Building a superpotential for a harmonic trap with a Gaussian dimple, one function at a time

In the continuum in three dimensions, H = −½∇² + V(r) (ħ = 1, unit mass), with V(r) = r²/2 − e^(−8r²). Bound the lowest level E with ℓ = 0 and with ℓ = 1 by factorizing H. Errors are relative to the kinetic energy.

Bounds are rounded outwards (lower ones down, upper ones up). Errors come from the printed numbers, unless stated otherwise.

For ℓ = 0 and any φ(r), let A = d/dr − 1/r + φ. On reduced radial functions H = ½A†A + L, where L = V + ½(φ′ + 2φ/r − φ²), so E ≥ inf L (Barta), as A†A ≥ 0. If the solution of Au = 0 has a finite norm and energy, it gives the upper bound ⟨L⟩. Maximizing inf L is a convex problem. Of 33 candidate terms, each step adds the one that does best and can be rounded and proved in interval arithmetic, with near ties going to the shorter formula. A few of the others, picked by rank, are compared with it, using unrounded and uncertified optima. The tables give each step's bounds, L at a few radii, and the time to round and prove the lower bound. Errors are measured from the middle of the node count's interval.

1. Alone, √r leaves an error of 28%. Using r e^(−0.2r) instead would make it 1.1 times as large, and using √(0.2 + r) instead would make it 1.2 times as large. With φ = √r, L = 1.25/√r − 0.5r + 0.5r² − e^(−8r²) ≥ 1.245, tightest at r ≈ 1.1. Here u = r exp(−2r^(3/2)/3).
2. Adding r/√(0.25 + r²) removes 73% of the error. That gain would be 98% as large with r, under 1% with a constant and under 1% with 1/r. With φ = 2.2√r − 1.257r/√(0.25 + r²), L = 2.75/√r − 2.42r + 0.5r² − 1.8855/√(0.25 + r²) + 2.7654r^(3/2)/√(0.25 + r²) − 0.7900245r²/(0.25 + r²) + 0.6285r²/(0.25 + r²)^(3/2) − e^(−8r²) ≥ 1.403, tightest at r ≈ 0.39 and 1.4. Here u = r exp(1.257√(0.25 + r²) − 22r^(3/2)/15).
3. Adding r e^(−0.25r²) removes 52% of the error. That gain would be 90% as large with r e^(−0.5r), 1.2% with 1/(2 + r) and under 1% with 1/r. With φ = 2.48√r − 1.26r/√(0.25 + r²) − 0.343r e^(−0.25r²), φ′ = 1.24/√r − 2.52/(1 + 4r²)^(3/2) + 0.1715(r² − 2)e^(−0.25r²) and L ≥ 1.433, tightest at r ≈ 0.46, 1.2 and 2.2.
4. Adding r e^(−0.04r²) removes 40% of the error. That gain would be 97% as large with r/(25 + r²). With φ = 0.9√r − 0.2r/√(0.25 + r²) − 0.5r e^(−0.25r²) + 0.766r e^(−0.04r²), φ′ = 0.45/√r − 0.4/(1 + 4r²)^(3/2) + 0.25(r² − 2)e^(−0.25r²) + 0.03064(25 − 2r²)e^(−0.04r²) and L ≥ 1.444, tightest at r ≈ 0.34, 1.1 and 2.1.
5. Adding r e^(−25r²) removes 50% of the error. That gain would be 89% as large with r/(0.25 + r²). With φ = 1.1√r − 0.4r/√(0.25 + r²) − 0.434r e^(−0.25r²) + 0.681r e^(−0.04r²) − 0.9r e^(−25r²), φ′ = 0.55/√r − 0.8/(1 + 4r²)^(3/2) + 0.217(r² − 2)e^(−0.25r²) + 0.02724(25 − 2r²)e^(−0.04r²) + (45r² − 0.9)e^(−25r²) and L ≥ 1.4524, tightest at r ≈ 0.17, 0.44, 1.1 and 2.0.

A validated node count gives 1.460797 < E < 1.460798, with a kinetic energy near 0.778.
step | lower | error | upper | error | L(0.2) | L(0.61) | L(1.1) | L(1.6) | L(3) | time
1 | 1.245 | 28% | 1.531 | 9.0% | 1.989 | 1.431 | 1.247 | 1.468 | 3.722 | 20 ms
2 | 1.403 | 7.4% | 1.4633 | 0.32% | 1.969 | 1.464 | 1.421 | 1.418 | 2.365 | 70 ms
3 | 1.433 | 3.6% | 1.4627 | 0.24% | 2.207 | 1.448 | 1.435 | 1.437 | 1.563 | 0.1 s
4 | 1.444 | 2.2% | 1.46102 | 0.029% | 1.613 | 1.484 | 1.444 | 1.453 | 1.793 | 0.2 s
5 | 1.4524 | 1.1% | 1.46091 | 0.014% | 1.4650 | 1.4696 | 1.4526 | 1.4565 | 1.8198 | 0.3 s

Refitting without one term multiplies the final unrounded error by 3.4 (√r), 1.7 (r/√(0.25 + r²)), 4.8 (r e^(−0.25r²)), 2.5 (r e^(−0.04r²)) and 2.0 (r e^(−25r²)). At step 4 the dual optimum (uncertified), the lowest-energy distribution that these terms can't rule out, puts probabilities 0.16, 0.70 and 0.14 at r ≈ 0.345, 1.08 and 2.09. Its ⟨r⟩ ≈ 1.10 and ⟨V⟩ ≈ 0.662 compare with the true 1.11 and 0.683.

For ℓ = 1, L = V + ½(φ′ + 4φ/r − φ²).

1. Alone, r e^(−0.2r) leaves an error of 12%. Using r/√(4 + r²) instead would make it 1.4 times as large, and using √r instead would make it 1.6 times as large. With φ = 1.35r e^(−0.2r), L = 0.5r² + 3.375e^(−0.2r) − 0.135r e^(−0.2r) − 0.91125r²e^(−0.4r) − e^(−8r²) ≥ 2.34, tightest at r ≈ 0.054 and 1.6.
2. Adding r/√(4 + r²) removes 81% of the error. That gain would be 27% as large with r e^(−0.25r²). With φ = 7r e^(−0.2r) − 10.43r/√(4 + r²), L = 0.5r² + 17.5e^(−0.2r) − 0.7r e^(−0.2r) − 26.075/√(4 + r²) − 24.5r²e^(−0.4r) + 73.01r²e^(−0.2r)/√(4 + r²) − 54.39245r²/(4 + r²) + 5.215r²/(4 + r²)^(3/2) − e^(−8r²) ≥ 2.466, tightest at r ≈ 1.2 and 2.3.
3. Adding r/(1 + r²) removes 50% of the error. That gain would be 98% as large with r/√(1 + r²). With φ = 5.8r e^(−0.2r) − 8.04r/√(4 + r²) − 0.255r/(1 + r²), φ′ = 1.16(5 − r)e^(−0.2r) − 32.16/(4 + r²)^(3/2) + 0.255(1 + r)(r − 1)/(1 + r²)² and L ≥ 2.481, tightest at r ≈ 1.1 and 2.1.

A validated node count gives 2.4958 < E < 2.4959, with a kinetic energy near 1.25.
step | lower | error | upper | error | L(0.4) | L(0.99) | L(1.5) | L(2) | L(3) | time
1 | 2.34 | 12% | u ∉ L² | – | 2.74 | 2.55 | 2.35 | 2.44 | 3.66 | 30 ms
2 | 2.466 | 2.4% | u ∉ L² | – | 2.867 | 2.493 | 2.476 | 2.476 | 2.669 | 80 ms
3 | 2.481 | 1.2% | u ∉ L² | – | 2.561 | 2.487 | 2.489 | 2.482 | 2.786 | 0.1 s

At step 3 the dual optimum (uncertified), the lowest-energy distribution that these terms can't rule out, puts probabilities 0.02, 0.58 and 0.40 at r ≈ 0.207, 1.15 and 2.08. Its ⟨r⟩ ≈ 1.50 and ⟨V⟩ ≈ 1.24 compare with the true 1.50 and 1.24.